Lehmann's bounds on two ¹Σ⁺ levels of HeH₃³⁺ (line, R = 1 bohr)

Two electrons move in the continuum around fixed nuclei: H(1), He, H(2) and H(3) lie on a line in that order, with spacing R, where R = 1. In atomic units Ĥ = h₁ + h₂ + 1/r₁₂, with h = −∇²/2 − 1/r_H(1) − 2/r_He − 1/r_H(2) − 1/r_H(3). Energies omit the nuclear repulsion, 1/1 + 2·2/1 + 1/2 + 2/2 + 1/3 ≈ 6.833. The point group is C∞v, of whose rotations about the z axis only multiples of 45° are used to sort the states. In the sector ¹Σ⁺ (totally symmetric), the levels are E₀ ≤ E₁ ≤ …, with each multiplet counted once. Enclose the lowest few together.

Energy bounds are rounded outwards (lower ones and ρ down, upper ones up), and certified gaps are rounded up. The height above E₀ and its percentage come from the printed bounds.

The states of h below −0.59 are counted by the eigenvalues above 1 of its Birman–Schwinger kernel. Expanding that in 2024 Sturmians, with a bound on the rest, shows that eigenvalue number 31 is at most 0.98, so there are only 30: 10×σ + 6×π + 3×δ + φ. Gaussian orbitals |i⟩ approximate those, and 3×σ + 2×π more allow for correlation. Bounds on their residuals prove h ≥ Σ eᵢ|i⟩⟨i| − 0.59(1 − P), where P projects on all 37. These are the main ones used below, with their radius about the centre of charge, their mean inverse distance from each kind of centre (which shows where they sit) and their e:

orbital | √⟨r²⟩ | ⟨1/r_H(1)⟩ | ⟨1/r_He⟩ | ⟨1/r_H(2)⟩ | ⟨1/r_H(3)⟩ | e
1σ | 0.862 | 0.95 | 2.06 | 1.10 | 0.55 | −4.487
2σ | 1.40 | 0.76 | 0.87 | 1.25 | 1.01 | −2.963
3σ | 1.92 | 0.97 | 0.86 | 0.65 | 0.68 | −2.107
4σ | 2.2 | 0.51 | 0.63 | 0.54 | 0.61 | −1.562
5σ | 2.8 | 0.45 | 0.52 | 0.68 | 0.53 | −1.364
6σ | 3.9 | 0.43 | 0.42 | 0.33 | 0.29 | −1.016

Without repulsion a configuration has its bare energy, the sum of its e. A state with an electron outside P is only known to lie above −4.487 − 0.59 = −5.077, a ceiling on every bound from these orbitals. Bazley's projection restores part of the repulsion: by Cauchy–Schwarz, 1/r₁₂ is at least the operator that is (Q r₁₂ Q)⁻¹ on a set Q of configurations and 0 elsewhere, so that replacement lowers every level.

Alone in Q, a configuration is lifted by 1/⟨r₁₂⟩, which is less than its true ⟨1/r₁₂⟩, while the others stay at their bare energies. The lowest few are:

sector | configuration | bare | ⟨r₁₂⟩ | bare + 1/⟨r₁₂⟩ | ⟨1/r₁₂⟩
¹Σ⁺ | (1σ)² | −4.487 − 4.487 = −8.974 | 1.026 | −8.00 | 1.31
¹Σ⁺ | 1σ 2σ | −4.487 − 2.963 = −7.450 | 1.411 | −6.74 | 0.954
¹Σ⁺ | 1σ 3σ | −4.487 − 2.107 = −6.594 | 1.824 | −6.05 | 0.812
¹Σ⁺ | 1σ 4σ | −4.487 − 1.562 = −6.049 | 2.240 | −5.60 | 0.591
¹Σ⁺ | (2σ)² | −2.963 − 2.963 = −5.926 | 1.685 | −5.33 | 0.844
¹Σ⁺ | 1σ 5σ | −4.487 − 1.364 = −5.851 | 2.726 | −5.48 | 0.520
¹Σ⁺ | 1σ 6σ | −4.487 − 1.016 = −5.503 | 3.597 | −5.22 | 0.393

That projection supplies a ρ ≤ Eₙ. Take the lowest n Ritz functions ψ of K correlated Gaussians, with upper bounds λ and residuals r = (Ĥ − λ)ψ. If their matrix of (Ĥ − x)(Ĥ − ρ) has k negative eigenvalues, then at least k levels lie between x and ρ, so Eₙ₋ₖ > x. That is Lehmann's bound. Even with half its kinetic energy, h is certified to stay above −6.9. So with T the electrons' kinetic energy and any s > 0, Ĥ + c ≥ (T + s)/2 for c = 13.8 + s/2. Dividing the product by Ĥ + c gives a weighted bound, in which (ρ + c)μ takes the place of ‖r‖² when x is near λ, for a certified μ ≥ 2⟨r|(T + s)⁻¹|r⟩. For comparison, "one by one" estimates the gap from applying that to single functions from the top down, each taking as its ρ the better of the result for the level above and Bazley's bound on it.

¹Σ⁺ has 13·14/2 (σ⊗σ) + 8·9/2 (π⊗π) + 3·4/2 (δ⊗δ) + 1·2/2 (φ⊗φ) = 134 configurations. With Q made from the lowest orbitals:

orbitals | size of Q | E₀ ≥ | E₁ ≥ | E₂ ≥
1 | 1 | −8.000 | −7.450 | −6.594
2 | 3 | −7.983 | −6.723 | −6.594
3 | 6 | −7.953 | −6.719 | −6.049
5 | 7 | −7.946 | −6.719 | −6.049
7 | 16 | −7.933 | −6.686 | −5.981
13 | 22 | −7.930 | −6.682 | −5.980
18 | 47 | −7.922 | −6.678 | −5.960
30 | 83 | −7.917 | −6.672 | −5.953
32 | 106 | −7.908 | −6.654 | −5.944
37 | 134 | −7.859 | −6.640 | −5.910

Take n = 2, ρ = −5.91, s = 2 and c = 14.8. In brackets is each Ritz value's gap to its weighted lower bound, with both rounded outwards:

K | λ₀ | λ₁ | seconds
8 | −7.733 (1.359) | −6.468 (1.725) | 0.5
16 | −7.766 (0.224) | −6.553 (0.936) | 1
32 | −7.783 (0.063) | −6.582 (0.233) | 2.0
64 | −7.7876 (0.0097) | −6.588 (0.047) | 5.1
128 | −7.7883 (0.0012) | −6.5900 (0.0057) | 16
256 | −7.78838 (0.00015) | −6.59019 (0.00062) | 59

At K = 256, the certified gaps compare with the estimates from the matrix's diagonal alone:

level | ‖r‖²/(ρ − λ) | unweighted gap | μ(ρ + c)/(ρ − λ) | weighted gap | one by one
E₀ | 0.214/1.87838 ≈ 0.11 | 0.12 | 2.91×10⁻⁵·8.89/1.87838 ≈ 0.00014 | 0.00015 | 0.00020
E₁ | 0.197/0.68019 ≈ 0.29 | 0.30 | 4.67×10⁻⁵·8.89/0.68019 ≈ 0.00061 | 0.00062 | 0.00061

level | leading configurations (uncertified) | best enclosure | height above E₀
E₀ | (1σ)² 95% | [−7.78853, −7.78838] | —
E₁ | 1σ 2σ 92% | [−6.59081, −6.59019] | [1.19757, 1.19834] (±0.032%)